Li²⁺ in a spherical cavity with a Neumann wall: Temple and Lehmann bounds

In atomic units, H = −½∇² − 3/r acts in the 3D continuum region r < 1.5, with ∂ψ/∂r = 0 at r = 1.5. Enclose E, the second level with ℓ = 0. Levels are counted within that sector.

Bounds, including intermediate ones, are rounded outwards (lower ones down, upper ones up). Gaps and percentages come from the printed numbers.

If E < ρ ≤ E₃, the third level, then (H − E)(H − ρ) ≥ 0. That gives Temple's E ≥ ⟨H⟩ − variance/(ρ − ⟨H⟩) whenever ⟨H⟩ < ρ. A polynomial with two nodes whose local energy Hψ/ψ is proved to exceed 6.31 shows that E₃ does too. Rounding down, take ρ = 6.3.

Put r = 1.5x and write the radial function as f(x). On 0 < x < 1,
  Hf = [−2x f″ − 4f′ − 18f]/(9x).
The measure is x² dx, and f needs f′(1) = 0. The first three basis functions are
  f₁ = 1,  Hf₁ = −2/x
  f₂ = 2x − x²,  Hf₂ = −(8/9)/x − 8/3 + 2x
  f₃ = 3x² − 2x³,  Hf₃ = −4 − (2/3)x + 4x²
i, j | ⟨fᵢ, fⱼ⟩ | ⟨fᵢ, Hfⱼ⟩ | ⟨Hfᵢ, Hfⱼ⟩
1, 1 | 1/3 | −1 | 4
1, 2 | 3/10 | −5/6 | 28/9
2, 2 | 29/105 | −19/27 | 1004/405
1, 3 | 4/15 | −7/10 | 22/9
2, 3 | 1/4 | −187/315 | 818/405
3, 3 | 29/126 | −52/105 | 184/105

The 2×2 secular equation 117ε² + 610ε + 525 = 0 has roots −4.1261 and −1.0874 (rounded up), so E ≤ −1.0874. Lehmann's vector, which maximizes the Temple bound, is near
  f = 3f₁ − 4f₂ = 3 − 8x + 4x²,
  Hf = −(22/9)/x + 32/3 − 8x,
with ⟨H⟩ = −245/207 ≈ −1.184 and variance 3.153. Subtracting 3.153/7.484 ≈ 0.421 gives E ≥ −1.605.
The 3×3 secular equation 99ε³ − 55ε² − 3192ε − 4140 = 0 has roots −4.5264, −1.4207 and 6.5028 (rounded up), so E ≤ −1.4207. Lehmann's vector is near
  f = 5f₁ − 9f₂ + 3f₃ = 5 − 18x + 18x² − 6x³,
  Hf = −2/x + 12 − 20x + 12x²,
with ⟨H⟩ = −42/29 ≈ −1.4483 and variance 0.9370. Subtracting 0.9370/7.748 ≈ 0.1209 gives E ≥ −1.570.

More polynomials close the gap, which is given relative to Δ = E₃ − E ≈ 7.76:
functions | Ritz upper | Temple with Ritz's vector | Lehmann lower | gap/Δ | seconds
2 | −1.08 | −1.77 | −1.61 | 0.068 | 0.002
3 | −1.42 | −1.59 | −1.57 | 0.019 | 0.003
4 | −1.4501 | −1.4640 | −1.4517 | 2.1e-4 | 0.004
5 | −1.45138 | −1.45193 | −1.45157 | 2.4e-5 | 0.005
7 | −1.451410481 | −1.451410673 | −1.451410574 | 1.2e-8 | 0.007

At ρ = 6.3, raising the lower bound from −1.57 to −1.451410574 closes 79% of the 3-function gap.

Local-energy bounds on the same level as the outer wall moves:
outer wall's r | lower | upper
1.05 | 0.4028 | 0.4029
1.35 | −1.1702 | −1.1701
1.5 | −1.4515 | −1.4514
1.95 | −1.6148 | −1.6147
The level crosses zero between r = 1.05 and 1.35.